Spin-polarized electrons in a Landau level at ν = 2/5 with V₁, V₃ and V₅ repulsion: bounds in the thermodynamic limit

Spin-polarized electrons are restricted to a Landau level of the infinite plane, at filling ν = 2/5. Pairs of relative angular momentum m have the energies V₁ = 1, V₃ = 0.5 and V₅ = 0.25, and the others none. The magnetic length is 1. Bound e, the least energy per particle of a translation-invariant state.

Bounds are rounded outwards (lower ones down, upper ones up). Gaps come from the printed numbers.

Uniform Hartree–Fock has e₀ = 2ν Σ V_m = 1.4. Fourier components b_G of the local filling add Σ b_G² U(G)/(2ν), where U = 4 Σ V_m L_m(G²) exp(−G²/2) = (7 − 15 G² + 8 G⁴ − 2 G⁶ + (5/24) G⁸ − (1/120) G¹⁰) exp(−G²/2). These periodic states (the crystals are triangular), averaged over translations, bound e from above. Each shows its first shells with |b_G| > 0.002, with U at the unrounded G, and r collects the other shells and the rounding.
Stripes of wave number 1.25, G ≈ 1.25, 2.50, 3.75: e₀ + (5/4)·[2·0.303²·(−1.544) + 2·0.094²·(−1.059) + 2·0.062²·(−0.547) + r] ≤ 1.017, with r ≈ −0.0004.
Electron crystal, G ≈ 1.70, 2.95, 3.41: e₀ + (5/4)·[6·0.193²·(−1.166) + 6·0.048²·(−0.732) + 6·0.018²·(−0.576) + r] ≤ 1.060, with r ≈ −0.0006.
Two-electron bubbles, G ≈ 1.20, 2.09, 2.41: e₀ + (5/4)·[6·0.177²·(−1.531) + 6·0.012²·(−1.123) + 6·0.042²·(−1.102) + r] ≤ 0.995, with r ≈ −0.024.
Three-electron bubbles, G ≈ 0.98, 1.70, 1.97: e₀ + (5/4)·[6·0.174²·(−1.023) + 6·0.019²·(−1.166) + 6·0.047²·(−1.106) + r] ≤ 1.113, with r ≈ −0.027.

The pair projector on m has the Fourier transform 4π L_m(q²) exp(−q²/2), with Laguerre's L_m. A positive-definite interaction costs at least its Hartree energy less its self-energy, which for that projector is ν − (−1)^m per particle. Pairs with even m don't occur, so their energies can be changed freely, and the others can be lowered. So use any pair energies w_m with w_m ≤ V_m for odd m and P(x) = Σ w_m L_m(x) ≥ 0 for x = q² ≥ 0. Then e ≥ −(3/5) Σ_even w_m + (7/5) Σ_odd w_m.
With w₀, …, w₄ = 1.85, 1, 0.715, 0.372, 0.186, Σ w_m L_m(x) = 4.123 − 4.29 x + 2.947 x²/2! − 1.116 x³/3! + 0.186 x⁴/4!. An exact root count shows P ≥ 0, with local minima of 0.00022 at q ≈ 1.55 and 0.00022 at q ≈ 3.10. So e ≥ (−3/5)·2.751 + (7/5)·1.372 ≥ 0.270.
With w₀, …, w₆ = 1.613, 1, 0.78, 0.5, 0.37, 0.211, 0.105, Σ w_m L_m(x) = 4.579 − 7.225 x + 8.185 x²/2! − 6.19 x³/3! + 3 x⁴/4! − 0.841 x⁵/5! + 0.105 x⁶/6!. An exact root count shows P ≥ 0, with local minima of 0.00088 at q ≈ 1.33, 0.0044 at q ≈ 2.51 and 0.84 at q ≈ 3.99. So e ≥ (−3/5)·2.868 + (7/5)·1.711 ≥ 0.674.

The table gives the best such bound, with w_m to six places, as more m are used, so its rows are separate certificates that can beat the more coarsely rounded working above. It also describes the dual optimum (uncertified): the rings where P = 0, which carry all its structure factor, and its pairs per particle in each channel, which would be 4/5 without correlations.
m ≤ | e ≥ | gap | first rings, q | pairs, m = 1, 3, … | time
0 | 0.000 | 246% | – | – | 4 ms
2 | 0.000 | 246% | – | – | 60 ms
4 | 0.270 | 179% | 1.55, 3.10 | 0.27, 0 | 0.3 s
6 | 0.677 | 79% | 1.33, 2.51, 3.99 | 0.42, 0.52, 0 | 0.2 s
8 | 0.677 | 79% | 1.33, 2.51, 3.99 | 0.42, 0.51, 0, 3.41 | 0.2 s
12 | 0.692 | 75% | 1.34, 2.45, 3.31 | 0.38, 0.63, 0, 3.11 | 0.2 s
20 | 0.711 | 70% | 1.29, 2.38, 2.63 | 0.44, 0.54, 0, 2.83 | 0.3 s
32 | 0.712 | 70% | 1.29, 2.35, 2.59 | 0.45, 0.53, 0, 2.83 | 0.5 s
So 0.712 ≤ e ≤ 0.995, with the lower bound from the row m ≤ 32, whose own certificate isn't printed. Gaps are shares of e₀ − 0.995 = 0.405, and include the trial state's error.

Other fillings, with m ≤ 20:
ν | e ≥ | e ≤ | best state tried
1/6 | 0.000 | 0.050 | electron crystal
1/4 | 0.052 | 0.344 | electron crystal
1/3 | 0.417 | 0.749 | two-electron bubbles
1/2 | 1.156 | 1.423 | two-electron bubbles